Temple and Schur bounds for Cu₃Mn as a butterfly

Sites 1, 3, 4 are Cu²⁺ (s = 1/2); site 2 is Mn²⁺ (s = 5/2). H = Σ J Sᵢ·Sⱼ over 5 bonds (model values, cm⁻¹):
J = 100 on 1–3, 1–4
J = 10 on 2–4
J = 8 on 1–2, 2–3
Bound E(S), the lowest energy of total spin S, and find the ground state's spin.

Bounds are rounded outwards (lower ones down, upper ones up), and the squared elements w and the terms of Schur's sum are rounded up. Errors and differences come from the printed numbers.

With S(…) summing spins, H is H₀ = 100 S₁·S(3,4) + 8 S(1,3,4)·S₂ plus V = 2 S₂·S₄. If S(3,4) and S(1,3,4) have spins a and b, H₀ has Kambe's levels ε = −50 a(a+1) + 46 b(b+1) + 4 S(S+1) − 72.5. Also 2 S₂·S₄ ≥ −2×(1/2)×(5/2 + 1) = −3.5.

By Weyl, a sector's nth level is at least its nth ε − 3.5; ρ is this bound for n = 2. Its first Kambe state has ⟨H⟩ = η ≥ E, where each bond of V adds J × projection factors × the dot product of the groups it joins. V's squared elements w to other states follow from 6j symbols, and only nonzero ones are listed. Temple gives E ≥ η − Σw/(ρ − η) if η < ρ. The Schur complement gives E ≥ L if L < ρ and Σ w/(ε − 3.5 − L) ≤ η − L.

S = 2, 3 multiplets: (a, b) = (1, 1/2) at ε = −114, (0, 1/2) at −14, (1, 3/2) at 24.
  η = −114 + 2×(2/3)×(−7/4) = −349/3, between −116.333334 and −116.333333, and ρ = −17.5.
  To (0, 1/2) at −14: w = 2²×49/48 < 4.0834
  To (1, 3/2) at 24: w = 2²×7/18 < 1.5556
  Temple: E ≥ −116.333334 − 5.639/98.833333 ≥ −116.3904.
  Schur: L = −116.386 works, as 4.0834/98.886 + 1.5556/136.886 ≤ 0.041295 + 0.011365 = 0.05266 ≤ 0.052666.

S = 3, 3 multiplets: (a, b) = (1, 1/2) at ε = −90, (0, 1/2) at 10, (1, 3/2) at 48.
  η = −90 + 2×(2/3)×(5/4) = −265/3, between −88.33334 and −88.33333, and ρ = 6.5.
  To (0, 1/2) at 10: w = 2²×25/48 < 2.084
  To (1, 3/2) at 48: w = 2²×5/9 < 2.223
  Temple: E ≥ −88.33334 − 4.307/94.83333 ≥ −88.3788.
  Schur: L = −88.3721 works, as 2.084/94.8721 + 2.223/132.8721 ≤ 0.02197 + 0.01674 = 0.03871 ≤ 0.03876.

Diagonalization certifies −116.38372 ≤ E(2) ≤ −116.38371. Errors from that upper end, relative to η − E ≈ −116.333333 + 116.38371 = 0.050377, with Schur and Ritz keeping the lowest Kambe states exactly:
  Weyl: ≥ −117.5 (2216%)
  Temple: ≥ −116.3904 (13%)
  1 state: ≥ −116.386 (4.5%), ≤ −116.333333 (100%)
  2 states: ≥ −116.38382 (0.22%), ≤ −116.3732 (21%)

For other spins Weyl gives E(1) ≥ 4.5 from (1, 3/2), E(4) ≥ 76.5 from (1, 3/2). So S = 2 is lowest, by between −88.3721 + 116.38371 = 28.01161 and −88.33333 + 116.38372 = 28.05039 cm⁻¹.